Band minimum with anisotropic spin–orbit coupling, in a square lattice with plane group p4mm

A spin-½ particle in the infinite plane has H = p² + 0.8 p₁σy − 0.4 p₂σx + V, where p₁ and p₂ are the components of −i∇ along ∇x and across it (on the side of ∇y), and

V = 2 C₁
C₁ = cos 2x cos y + cos x cos 2y

Lengths are in units of a/2π and energies of (2πħ/a)²/2m, for a square of side a. Reciprocal vectors G = (h, j) have integer entries, and |G|² = h² + j². Bound its least energy E₁ over all Bloch vectors.

Bounds are rounded outwards (lower ones down, upper ones up), and squared distances are rounded up. Percentages come from the printed numbers.

Term by term, V ≥ v = −(2×2) = −4. First bound E₀, the least energy of p² + V, whose eigenfunction is positive and so fully symmetric.

function | t = p² | mean square
f₁ = 1 | 0 | 1
f₂ = cos x cos y | 2 | 1/4
f₃ = cos 2x + cos 2y | 4 | 1
f₄ = cos 2x cos y + cos x cos 2y | 5 | 1/2
f₅ = cos 3x cos y + cos x cos 3y | 10 | 1/2
f₆ = cos 4x + cos 4y | 16 | 1
f₇ = cos 3x cos 3y | 18 | 1/4
f₈ = cos 4x cos 2y + cos 2x cos 4y | 20 | 1/2

C₁f₁ = f₄
Vf₁ = 2 f₄
C₁f₄ = (1/2) f₁ + (1/2) f₂ + (1/4) f₃ + (1/2) f₅ + (1/4) f₆ + (1/2) f₇ + (1/4) f₈
Vf₄ = f₁ + f₂ + 0.5 f₃ + f₅ + 0.5 f₆ + f₇ + 0.5 f₈

Orthogonal to f₁ and f₄, p² + V ≥ t + v ≥ 1 − 4 = −3. So E = −3.001 is a lower bound if the Schur complement of p² + V − E on f₁ and f₄ is nonnegative. Each other function lowers that by at most the product of its couplings over t + v − E, which leaves [[a, b], [b, c]], with
a = 3.001
c = 4.0005 − 0.25/1.001 − 0.25/3.001 − 0.5/9.001 − 0.25/15.001 − 0.25/17.001 − 0.125/19.001 ≥ 3.5739
b = 1
As a > 0 and ac ≥ b², E₀ ≥ −3.001. From above, f₁ + u f₄ has energy (2 u + 2.5 u²)/(1 + 0.5 u²), and u = −0.37 gives E₀ ≤ −0.372. More functions give −0.4515 ≤ E₀ ≤ −0.4514.

Without V the least energy is min [p² − 0.8 |p|] = −0.16, so E₁ ≥ −4.160. Multiplying the minimizing spinor plane wave by that eigenfunction gives E₁ ≤ E₀ − 0.16 ≤ −0.611. Completing squares, H = (p₁ + 0.4σy)² + (p₂ − 0.2σx)² − 0.2 + V. A gauge field, even a matrix one, can't bring the kinetic energy below that of the spinor's modulus, so this diamagnetic inequality gives E₁ ≥ E₀ − 0.2 ≥ −0.652. Or give a share s of p² to the spin terms and the rest to V, and add the two parts' least energies. These rows include the best of s = 0.1, 0.2, …, 0.9:

s | spin part ≥ | lattice part ≥ | E₁ ≥
0.1 | −1.600 | −0.530 | −2.130
0.3 | −0.534 | −0.791 | −1.325
0.5 | −0.320 | −1.194 | −1.514

V's symmetries that keep the two axes, with the spin turned to match, and time reversal leave 1/4 of the zone, a quadrilateral with corners Γ = (0, 0), X = (1/2, 0), X′ = (0, 1/2) and M = (1/2, 1/2). Keep 218 spinor waves, and use H ≥ p² − 0.8 |p| − 4 on the rest, with |p| ≥ |G| − max |k|, in a Schur complement at energy 0.5, to get a lower matrix. Cut the domain into cells, and let μ be the lower matrix's least eigenvalue at k, which is at most the lowest band there. For any point c, μ − |k − c|² is concave in k, so its least value at the corners bounds the whole cell. With rounded entries, eight triangles give E₁ ≥ −0.634:

corners | μ there | c | squared distance to c | least difference
Γ, X′, (1/4, 1/4) | −0.554, −0.535, −0.594 | (0.1, 0.23) | 0.063, 0.083, 0.023 | −0.618
Γ, (1/4, 0), (1/4, 1/4) | −0.554, −0.613, −0.594 | (0.24, 0.09) | 0.066, 0.009, 0.026 | −0.622
(1/4, 0), (3/8, 1/8), (1/4, 1/4) | −0.613, −0.620, −0.594 | (0.32, 0.09) | 0.013, 0.005, 0.031 | −0.626
(1/4, 0), X, (3/8, 1/8) | −0.613, −0.620, −0.620 | (0.39, 0.01) | 0.020, 0.013, 0.014 | −0.634
(1/4, 1/4), X′, M | −0.594, −0.535, −0.557 | (0.27, 0.4) | 0.023, 0.083, 0.063 | −0.620
(1/4, 1/4), (3/8, 1/8), (1/2, 1/4) | −0.594, −0.620, −0.604 | (0.4, 0.17) | 0.029, 0.003, 0.017 | −0.623
(1/4, 1/4), (1/2, 1/4), M | −0.594, −0.604, −0.557 | (0.4, 0.28) | 0.024, 0.011, 0.059 | −0.618
(3/8, 1/8), X, (1/2, 1/4) | −0.620, −0.620, −0.604 | (0.47, 0.09) | 0.011, 0.009, 0.027 | −0.631

Ritz's value at (13/32, 0), found by the bisection below, gives E₁ ≤ −0.625419. The slack is the distance to the best upper bound, as a share of E₀ − E₁ ≈ 0.174. Now bisect the worst cell repeatedly, each half keeping its parent's bound if that is better. Here the corner values and distances aren't rounded.

method | E₁ ≥ | slack | time
diamagnetic | −0.652 | 15% | –
sharing, s = 0.3 | −1.325 | 402% | –
two triangles | −0.689 | 37% | 0.1 s
eight triangles | −0.6320 | 3.8% | 0.5 s
30 triangles | −0.625472 | 0.030% | 2.1 s

So −0.625472 ≤ E₁ ≤ −0.625419. At Γ the band is at least −0.554, so the minimum isn't there. The spin terms gain between 1.08 and 1.09 times what they do without V. At other couplings:

spin–orbit terms times | E₀ − E₁ | without V | a near-best k
0.5 | [0.043, 0.044] | 0.040 | (0.20, 0)
1 | [0.173, 0.175] | 0.160 | (0.41, 0)
1.5 | [0.390, 0.391] | 0.360 | (0.39, 0)